Choosing moments to bound the energy of a wheel with 6 spokes in the attractive Hubbard model

The seven sites have one orbital each, and the 12 bonds are 1–2–…–7, 1–6, 1–7, 2–7, 3–7, 4–7 and 5–7. The Hamiltonian is H = −t Σ hᵢⱼ + U Σ nᵢ↑nᵢ↓, where hᵢⱼ = Σσ (c†ᵢσ cⱼσ + h.c.) hops along a bond. Here t = 1 and U = −2, so energies are in units of t.

E₀ is the lowest energy of this finite lattice model with five electrons. Which of 11 families of constraints raise a lower bound on it most?

Bounds are rounded outwards (lower ones down, upper ones up), and in the table of candidates, shares between 1.5% and 2% are rounded down. Unless stated otherwise, gaps and percentages come from the printed numbers.

The one-electron levels are −3.646, −1 (twice), 1 (twice), 1.646 and 2, so five free electrons leave an open shell, with three in the two orbitals at −1, at a total of −10.29. With the interaction, the best determinant found gives E₀ ≤ −12.0306, and a Lanczos vector of spin 1/2 over 735 determinants gives E₀ ≤ −12.2967. Their difference, 0.2661, serves as the correlation energy.

A ground state chosen with total Sᶻ = ½ makes the matrix ⟨A†B⟩ positive semidefinite for A, B in any list of operators, and has ⟨A†(Σnᵢ − 5)⟩ = ⟨A†(Sᶻ − ½)⟩ = 0, so the least ⟨H⟩ under these conditions is a lower bound. The first list has 1, cᵢσ, nᵢ, nᵢ↑nᵢ↓, cᵢ↑cᵢ↓, the spins Sᵢ and their adjoints. Operators that lead to an impossible sector are set to annihilate the state. Averaging over the 12 permutations of the sites that preserve H leaves 49 unknown moments, and the bound is −14.2916, which up to rounding is the free value plus U for two pairs. No state has the optimal moments found. They make site 7 empty, single and double with probabilities p₀ = 0.689, p₁ = 0.000 and p₂ = 0.311, for which Cauchy–Schwarz limits √(⟨h₁₇⟩² + ⟨h₂₇⟩² + ⟨h₃₇⟩² + ⟨h₄₇⟩² + ⟨h₅₇⟩² + ⟨h₆₇⟩²) to √(8p₁)(√p₀ + √p₂) = 0.00, yet they have √(0.756² + 0.756² + 0.756² + 0.756² + 0.756² + 0.756²) = 1.85.

At site 1 the equations of motion are
  [c₁↑, H] = −c₂↑ − c₆↑ − c₇↑ − 2n₁↓c₁↑,
  [n₁↓c₁↑, H] = −2n₁↓c₁↑ − (n₁↓c₂↑ − S⁻₁c₂↓ + c†₂↓c₁↑c₁↓) − (n₁↓c₆↑ − S⁻₁c₆↓ + c†₆↓c₁↑c₁↓) − (n₁↓c₇↑ − S⁻₁c₇↓ + c†₇↓c₁↑c₁↓).
They suggest some of these 11 candidates, each taken together with adjoints, spin-rotated images and i ↔ j:
- Hubbard operators: nᵢ↓cᵢ↑ on the 7 sites
- hops: Σσ c†ᵢσ cⱼσ on the 12 bonds
- spin-flip hops: c†ᵢ↑cⱼ↓ on the 12 bonds
- charge-dressed electrons: nᵢcⱼ↑ on the 12 bonds
- pair-dressed holes: c†ⱼ↓cᵢ↑cᵢ↓ on the 12 bonds
- electron triples: cᵢ↑cᵢ↓cⱼ↑ on the 12 bonds
- exchange operators: Sᵢ·Sⱼ on the 12 bonds
- distant pair dressings: c†ₖ↓cᵢ↑cᵢ↓ on the 9 pairs i, k two bonds apart
- distant hops: c†ᵢσ cₖσ′ on the 9 pairs i, k two bonds apart
- two-site density matrices: ρ ⪰ 0 on the 12 bonds
- three-site density matrices: ρ ⪰ 0 on the 21 connected triples

Each round tries every candidate left. The table gives the share of the remaining gap that it closes, and the best is kept. A row ends when its family is kept. We stop after six rounds. Figures for sets whose bounds aren't printed use unrounded values.

candidate | round 1 | round 2 | round 3 | round 4 | round 5 | round 6
Hubbard operators | 75%
hops | 28% | 0% | 1% | 1.5% | 1% | 4%
spin-flip hops | 45% | 0% | 11% | 6% | 7% | 5%
charge-dressed electrons | 16% | 27% | 17% | 22%
pair-dressed holes | 0% | 26% | 36%
electron triples | 0% | 0% | 0.2% | 3% | 1% | 4%
exchange operators | 0% | 0% | 0% | 0.1% | 1% | 1%
distant pair dressings | 0% | 27% | 20% | 20% | 26%
distant hops | 0% | 0% | 2% | 0.3% | 1% | 8%
two-site density matrices | 31% | 1.5% | 0% | 0% | 0% | 0%
three-site density matrices | 72% | 54%

round | added | moments | largest block | seconds for the kept set | E₀ ≥ | gap/correlation energy
1 | Hubbard operators | 67 | 8 | 0.05 | −12.7855 | 184%
2 | three-site density matrices | 451 | 9 | 0.3 | −12.5218 | 85%
3 | pair-dressed holes | 485 | 13 | 0.4 | −12.4408 | 54%
4 | charge-dressed electrons | 559 | 19 | 0.6 | −12.4097 | 42%
5 | distant pair dressings | 668 | 24 | 1.1 | −12.3800 | 31%
6 | distant hops | 710 | 24 | 1.6 | −12.3735 | 29%

The distant pair dressings work together with the Hubbard operators: they raise the bound by under 0.001 in round 1, but by 0.131 in round 2. Once the Hubbard operators are in, the gain from three-site density matrices falls from 1.439 to 0.2637. Leaving one family out of the final set multiplies its gap by 3.3 (Hubbard operators), 1.53 (three-site density matrices), 1.70 (pair-dressed holes), 1.40 (charge-dressed electrons), 1.45 (distant pair dressings) and 1.08 (distant hops).

Here are some uncertified moments of the optima found, beside the symmetry-averaged trial state's. Spin correlations are left out where the energy needn't fix them yet.

moment | round 1 | round 2 | round 6 | trial state
⟨n₁⟩ | 0.731 | 0.735 | 0.733 | 0.733
⟨n₇⟩ | 0.614 | 0.593 | 0.600 | 0.602
⟨n₁↑n₁↓⟩ | 0.220 | 0.199 | 0.184 | 0.173
⟨n₇↑n₇↓⟩ | 0.125 | 0.109 | 0.112 | 0.111
⟨h₁₂⟩ | 0.911 | 0.915 | 0.922 | 0.931
⟨h₁₇⟩ | 0.738 | 0.738 | 0.734 | 0.735
⟨S₁·S₂⟩ | – | −0.053 | −0.064 | −0.060
⟨S₁·S₇⟩ | – | −0.037 | −0.041 | −0.044

The mean occupations per one-electron orbital, each rounded on its own, are:

level | round 1 | round 2 | round 6 | trial state
−3.646 | 1.990 | 1.991 | 1.976 | 1.976
−1.000 | 1.421 | 1.423 | 1.446 | 1.463
1.000 | 0.064 | 0.071 | 0.048 | 0.031
1.646 | 0.020 | 0.009 | 0.013 | 0.011
2.000 | 0.019 | 0.012 | 0.023 | 0.025

With the multipliers checked in interval arithmetic, the families kept give −12.3735 ≤ E₀ ≤ −12.2967. For other values of U, here is the bracket with the first list and Hubbard operators, and the share of it that one more family closes.

U | −8 | 1 | 2 | 4 | 8 | 16
E₀ ≤ | −21.246 | −9.510 | −8.866 | −7.915 | −6.848 | −5.984
E₀ ≥ | −22.654 | −9.641 | −9.248 | −8.687 | −7.958 | −7.249
hops | 0% | 0% | 0% | 0% | 0% | 0%
spin-flip hops | 0% | 0% | 0% | 0% | 0% | 0%
charge-dressed electrons | 26% | 8% | 12% | 13% | 11% | 10%
pair-dressed holes | 19% | 17% | 14% | 9% | 5% | 3%
electron triples | 0% | 0% | 0% | 0% | 0% | 0%
exchange operators | 0% | 0% | 0% | 0% | 0% | 0%
distant pair dressings | 11% | 28% | 22% | 10% | 5% | 3%
distant hops | 0% | 0% | 0% | 0% | 0% | 0%
two-site density matrices | 7% | 0% | 3% | 3% | 3% | 3%
three-site density matrices | 49% | 41% | 40% | 37% | 38% | 38%